An exciton in a polarizable monolayer in a magnetic field

The Rytova–Keldysh attraction with screening length r₀ = 0.5 is v = ∫₀^∞ e^(−t) dt/√(r² + 0.25t²). In excitonic units the relative motion in the continuum plane has H = −½∇² + V, with V = −v + 0.125r² for equal masses and zero pseudomomentum in a field B = 1. Enclose E, the lowest level with angular momentum m = 1.

Bounds are rounded outwards (lower ones down, upper ones up), and coefficients so as to lower each tangent and raise the parabola. Gaps and percentages come from the printed numbers.

On radial functions, with measure r dr, H = −½(d²/dr² + (1/r)d/dr) + 0.5/r² + V. Near 0, v ≈ 2 ln(0.5615/r) + 4r, and far out v ≈ 1/r − 0.25/r³. Since V ≥ −1/r, the Coulomb level with no nodes, n = 3/2, gives E ≥ −1²/(2·1.5²) = −2/9. V is convex in 1/r, so it lies above its tangent at r = 1.4, 0.658 − 1.503/r. Hence E ≥ 0.658 − 1.503²/(2·1.5²) ≥ 0.155. V is concave in r², so it lies below the parabola −0.8059 + 0.2122r² that touches at r = 1.7. Its frequency is ω = √0.4244, so E ≤ −0.8059 + 2ω ≤ 0.4971.

The positive function ψ = r (r + 14)^(103.6) exp(−7.74r) has
  Hψ/ψ = V − 29.9538 + 0.51/r + 812.964/(r + 14) − 5314.68/(r + 14)².
Interval arithmetic shows that this exceeds 0.36 everywhere, so by Barta's theorem E does too.
Some values, each from the unrounded v:
r | r·v | V | tangent | parabola | Hψ/ψ
0.05 | 0.251 | −5.02 | −29.4 | −0.805 | 6.17
0.2 | 0.538 | −2.68 | −6.86 | −0.797 | 0.805
0.4 | 0.705 | −1.74 | −3.10 | −0.772 | 0.405
0.8 | 0.846 | −0.977 | −1.22 | −0.670 | 0.373
1 | 0.881 | −0.756 | −0.845 | −0.594 | 0.377
2 | 0.955 | 0.0226 | −0.0935 | 0.0429 | 0.374
4 | 0.986 | 1.75 | 0.282 | 2.59 | 0.689
8 | 0.996 | 7.88 | 0.470 | 12.8 | 3.96

Temple's E ≥ ⟨H⟩ − variance/(ρ − ⟨H⟩) needs a floor ρ under all but one level of m = 1. The tangent at r = 2, with n = 5/2, gives 1.464 − 2.885²/(2·2.5²) ≥ 0.798. Counting nodes in a staircase below V gives ρ = 1.46. The trial φ = r (1 + 1.6r)exp(−1.6r) has Hφ = r (5.12 − 2.048r)exp(−1.6r) + Vφ, so ⟨H⟩ ≈ 0.6400 − 0.6613 + 0.4272 = 0.4059, the first term being kinetic, with variance 0.04929. Subtracting 0.04929/1.054 gives E ≥ 0.359.

Lehmann's and Ritz's bounds from r (1 + αr)exp(−αr), with a geometric sequence of α chosen afresh in each row. The moments (uncertified) are Ritz's, and the variance is that of the mixture with the highest Temple bound. Gaps are relative to the last ⟨v⟩.
functions | first α | ratio | ⟨r⟩ | ⟨v⟩ | variance | lower | upper | gap/⟨v⟩ | seconds, given the α
1 | 1.6 | – | 1.69 | 0.661 | 0.049 | 0.359 | 0.406 | 0.071 | 0.01
2 | 2 | 1.2 | 1.61 | 0.669 | 0.025 | 0.370 | 0.389 | 0.029 | 0.02
3 | 2 | 1.3 | 1.64 | 0.662 | 0.0065 | 0.3803 | 0.3864 | 0.0092 | 0.02
5 | 1 | 1.3 | 1.63 | 0.663 | 0.0045 | 0.3828 | 0.3841 | 0.0020 | 0.02
8 | 2 | 1.2 | 1.62 | 0.663 | 9.4e-5 | 0.383634 | 0.383674 | 6.0e-5 | 0.02
12 | 1 | 1.2 | 1.62 | 0.663 | 3.2e-6 | 0.3836662 | 0.3836688 | 3.9e-6 | 0.03
17 | 0.9 | 1.2 | 1.62 | 0.663 | 1.3e-7 | 0.38366842 | 0.38366855 | 2.0e-7 | 0.04

So 0.38366842 ≤ E ≤ 0.38366855. Half of the variance comes from r < 3.5 with one function, and from r < 3.9 with 17. Relative to ⟨v⟩, the earlier lower bounds fall short of the best upper one by 91% (Coulomb), 34% (tangent) and 3.6% (Barta).

Some low levels:
m, level | tangent | parabola | lower | upper
0, 1 | −0.985 | −0.255 | −0.62883 | −0.62866
1, 1 | 0.155 | 0.4971 | 0.38366 | 0.38367
0, 2 | 0.155 | 1.093 | 0.81431 | 0.81464
2, 1 | 0.798 | 1.093 | 1.03621 | 1.03623
1, 2 | 0.798 | 1.65 | 1.49037 | 1.49054
0, 3 | 0.798 | 2.188 | 1.93317 | 1.93406
So 2p lies at least 0.43 below 2s.